Order of two Bloch levels at k = (1, 0, 1/2) in a base-centred orthorhombic lattice with space group Ccce

A particle in the infinite continuum has H = −∇² + V, with

V = 3 C₁ + 2 C₂ + C₃
C₁ = cos x sin y sin z
C₂ = sin x cos y sin 2z
C₃ = cos 2y

The coordinates are the phases bᵢ·r of the conventional cell's reciprocal basis, so ∇² = ∂x² + 1.5∂y² + 0.5∂z², with energies in units of ħ²b₁²/2m. Reciprocal vectors G = (h, j, l) have integer entries with h + j even, and |G|² = h² + 1.5j² + 0.5l².

At Bloch vector k = (1, 0, 1/2), sector A is even under (x, y, z) → (−x + π, −y, z), and odd under (−x, −y, −z). Sector B is even under (x + π, y, −z), and odd under (−x, −y, −z). Bound their lowest levels, E_A and E_B, and Δ = E_B − E_A.

Bounds are rounded outwards (lower ones down, upper ones up), and each term in a sum's upper bound is rounded up. Percentages and bounds on Δ come from the printed numbers.

Term by term V ≥ −(3×1 + 2×1 + 1×1) = −6, and subdividing the cell proves V ≥ v = −4.01.

Sector A has symmetrized waves of kinetic energy 1.125, 1.625, 2.125, …, of which eleven are needed.

function | kinetic energy t | mean square
f₁ = sin x cos(z/2) | 1.125 | 1/4
f₂ = cos y sin(3z/2) | 2.625 | 1/4
f₃ = cos y sin(5z/2) | 4.625 | 1/4
f₄ = cos(2x + y) sin(z/2) | 5.625 | 1/4
f₅ = cos(2x − y) sin(z/2) | 5.625 | 1/4
f₆ = cos(2x + y) sin(3z/2) | 6.625 | 1/4
f₇ = cos(2x − y) sin(3z/2) | 6.625 | 1/4
f₈ = sin(x + 2y) cos(z/2) | 7.125 | 1/4
f₉ = sin(x − 2y) cos(z/2) | 7.125 | 1/4
f₁₀ = cos(2x + y) sin(5z/2) | 8.625 | 1/4
f₁₁ = cos(2x − y) sin(5z/2) | 8.625 | 1/4

C₁f₁ = −(1/8) f₄ + (1/8) f₅ − (1/8) f₆ + (1/8) f₇
C₂f₁ = (1/4) f₂ + (1/4) f₃ − (1/8) f₆ − (1/8) f₇ − (1/8) f₁₀ − (1/8) f₁₁
C₃f₁ = (1/2) f₈ + (1/2) f₉
Vf₁ = 0.5 f₂ + 0.5 f₃ − 0.375 f₄ + 0.375 f₅ − 0.625 f₆ + 0.125 f₇ + 0.5 f₈ + 0.5 f₉ − 0.25 f₁₀ − 0.25 f₁₁

So f₁ has energy θ = 1.125, and squared couplings (after normalization) w₂ = 0.5² = 0.25, w₃ = 0.5² = 0.25, w₄ = 0.375² = 0.140625, w₅ = 0.375² = 0.140625, w₆ = 0.625² = 0.390625, w₇ = 0.125² = 0.015625, w₈ = 0.5² = 0.25, w₉ = 0.5² = 0.25, w₁₀ = 0.25² = 0.0625 and w₁₁ = 0.25² = 0.0625. W = V − v is nonnegative with mean 4.01 in f₁, so Cauchy–Schwarz gives W ≥ |Wf₁⟩⟨Wf₁|/⟨f₁, Wf₁⟩ (Aronszajn). This rank-one term lifts the lowest level of −∇² + v from −2.885 to at least E, for any E between that and the next level, −2.385, at which Σ w/(t + v − E) ≤ 4.01²/(E + 2.885) − 4.01. At E = −2.39 the left side is 0.25/1.005 + 0.25/3.005 + 0.28125/4.005 + 0.40625/5.005 + 0.5/5.505 + 0.125/7.005 ≤ 0.249 + 0.084 + 0.071 + 0.082 + 0.091 + 0.018 = 0.595 and the right is at least 28.475, so E_A ≥ −2.39. V averages 0.5 in f₂, so f₁ + u f₂ has energy (1.125 + u + 3.125 u²)/(1 + u²), and u = −0.24 gives E_A ≤ 1.01.

Sector B starts at t = 1.125, 1.625, 2.125, …, of which eleven are needed.

function | t | mean square
g₁ = cos x sin(z/2) | 1.125 | 1/4
g₂ = sin y cos(z/2) | 1.625 | 1/4
g₃ = sin y cos(3z/2) | 2.625 | 1/4
g₄ = sin(2x + y) cos(z/2) | 5.625 | 1/4
g₅ = sin(2x − y) cos(z/2) | 5.625 | 1/4
g₆ = sin(2x + y) cos(3z/2) | 6.625 | 1/4
g₇ = sin(2x − y) cos(3z/2) | 6.625 | 1/4
g₈ = cos(x + 2y) sin(z/2) | 7.125 | 1/4
g₉ = cos(x − 2y) sin(z/2) | 7.125 | 1/4
g₁₀ = sin(2x + y) cos(5z/2) | 8.625 | 1/4
g₁₁ = sin(2x − y) cos(5z/2) | 8.625 | 1/4

C₁g₁ = (1/4) g₂ − (1/4) g₃ + (1/8) g₄ − (1/8) g₅ − (1/8) g₆ + (1/8) g₇
C₂g₁ = (1/8) g₆ + (1/8) g₇ − (1/8) g₁₀ − (1/8) g₁₁
C₃g₁ = (1/2) g₈ + (1/2) g₉
Vg₁ = 0.75 g₂ − 0.75 g₃ + 0.375 g₄ − 0.375 g₅ − 0.125 g₆ + 0.625 g₇ + 0.5 g₈ + 0.5 g₉ − 0.25 g₁₀ − 0.25 g₁₁

Here θ = 1.125, and w₂ = 0.75² = 0.5625, w₃ = 0.75² = 0.5625, w₄ = 0.375² = 0.140625, w₅ = 0.375² = 0.140625, w₆ = 0.125² = 0.015625, w₇ = 0.625² = 0.390625, w₈ = 0.5² = 0.25, w₉ = 0.5² = 0.25, w₁₀ = 0.25² = 0.0625 and w₁₁ = 0.25² = 0.0625. Now W has mean 4.01, and E = −2.41 lies between −2.885 and −2.385. The sum is 0.5625/0.025 + 0.5625/1.025 + 0.28125/4.025 + 0.40625/5.025 + 0.5/5.525 + 0.125/7.025 ≤ 22.500 + 0.549 + 0.070 + 0.081 + 0.091 + 0.018 = 23.309, against 4.01²/0.475 − 4.01 ≥ 29.842, so E_B ≥ −2.41. V averages −0.5 in g₂, so g₁ + u g₂ has energy (1.125 + 1.5 u + 1.125 u²)/(1 + u²), and u = −1 gives E_B ≤ 0.38.

So far −3.42 ≤ Δ ≤ 2.77, which leaves the order open. Now let P project on a sector's n functions of least kinetic energy, listed above or not. Ritz's upper bound ignores the rest. Schur's lower bound keeps the couplings to them, but lowers V to −4.01 among them. Aronszajn's lowers W = V + 4.01 ≥ 0 to WP(PWP)⁻¹PW, and also bounds the second level, which Temple's inequality needs.

sector | n | Ritz (upper) | Schur | Aronszajn | Temple | (upper − best lower)/splitting | time
A | 1 | 1.13 | −2.39 | −2.39 | no bound | 373% | 5 ms
A | 3 | 1.13 | −1.50 | −1.43 | no bound | 271% | 4 ms
A | 8 | 0.89 | 0.49 | 0.54 | −1.66 | 37% | 5 ms
A | 18 | 0.734 | 0.717 | 0.719 | 0.537 | 1.6% | 6 ms
A | 41 | 0.7254 | 0.7228 | 0.7229 | 0.6745 | 0.26% | 10 ms
A | 92 | 0.723402 | 0.723383 | 0.723383 | 0.722621 | 0.0020% | 24 ms
B | 1 | 1.13 | −2.58 | −2.41 | no bound | 375% | 6 ms
B | 3 | 0.22 | −1.65 | −1.49 | no bound | 181% | 5 ms
B | 8 | 0.04 | −0.44 | −0.36 | −2.33 | 42% | 6 ms
B | 18 | −0.191 | −0.235 | −0.231 | −0.523 | 4.2% | 7 ms
B | 41 | −0.2181 | −0.2219 | −0.2217 | −0.2670 | 0.38% | 10 ms
B | 92 | −0.221088 | −0.221117 | −0.221116 | −0.221836 | 0.0030% | 24 ms
B | 204 | −0.22111342 | −0.22111362 | −0.22111362 | −0.22112151 | 2.1×10⁻⁵% | 0.1 s

Hence −0.94451562 ≤ Δ ≤ −0.94449642, and B is lower. Among all the levels at this k (uncertified), E_A is shared by bands 3 and 4 and E_B is shared by bands 1 and 2.

First-order perturbation theory gives Δ = 0, missing the splitting. Second order gives 1.125 − 0.25/1.5 − 0.25/3.5 − 0.28125/4.5 − 0.40625/5.5 − 0.5/6 − 0.125/7.5 ≈ 0.651 for A, which is provably too low, by about 7.7% of |Δ|. For B it gives 1.125 − 0.5625/0.5 − 0.5625/1.5 − 0.28125/4.5 − 0.40625/5.5 − 0.5/6 − 0.125/7.5 ≈ −0.611, which is provably too low, by about 41% of |Δ|.

Against E_A ≈ 0.723, at n = 8 the Ritz value, 0.884, is 0.161 too high and the Schur bound, 0.499, is 0.224 too low. The omitted part of the state has mean kinetic energy 7.2 and mean potential −0.6 (uncertified), where the bound assumes −4.01. Giving every omitted function the least of their kinetic energies, 6.625, makes the Schur bound 0.422, which multiplies its error by 1.3. Using the floor −6 instead makes the Schur bound −0.102, which multiplies its error by 3.7.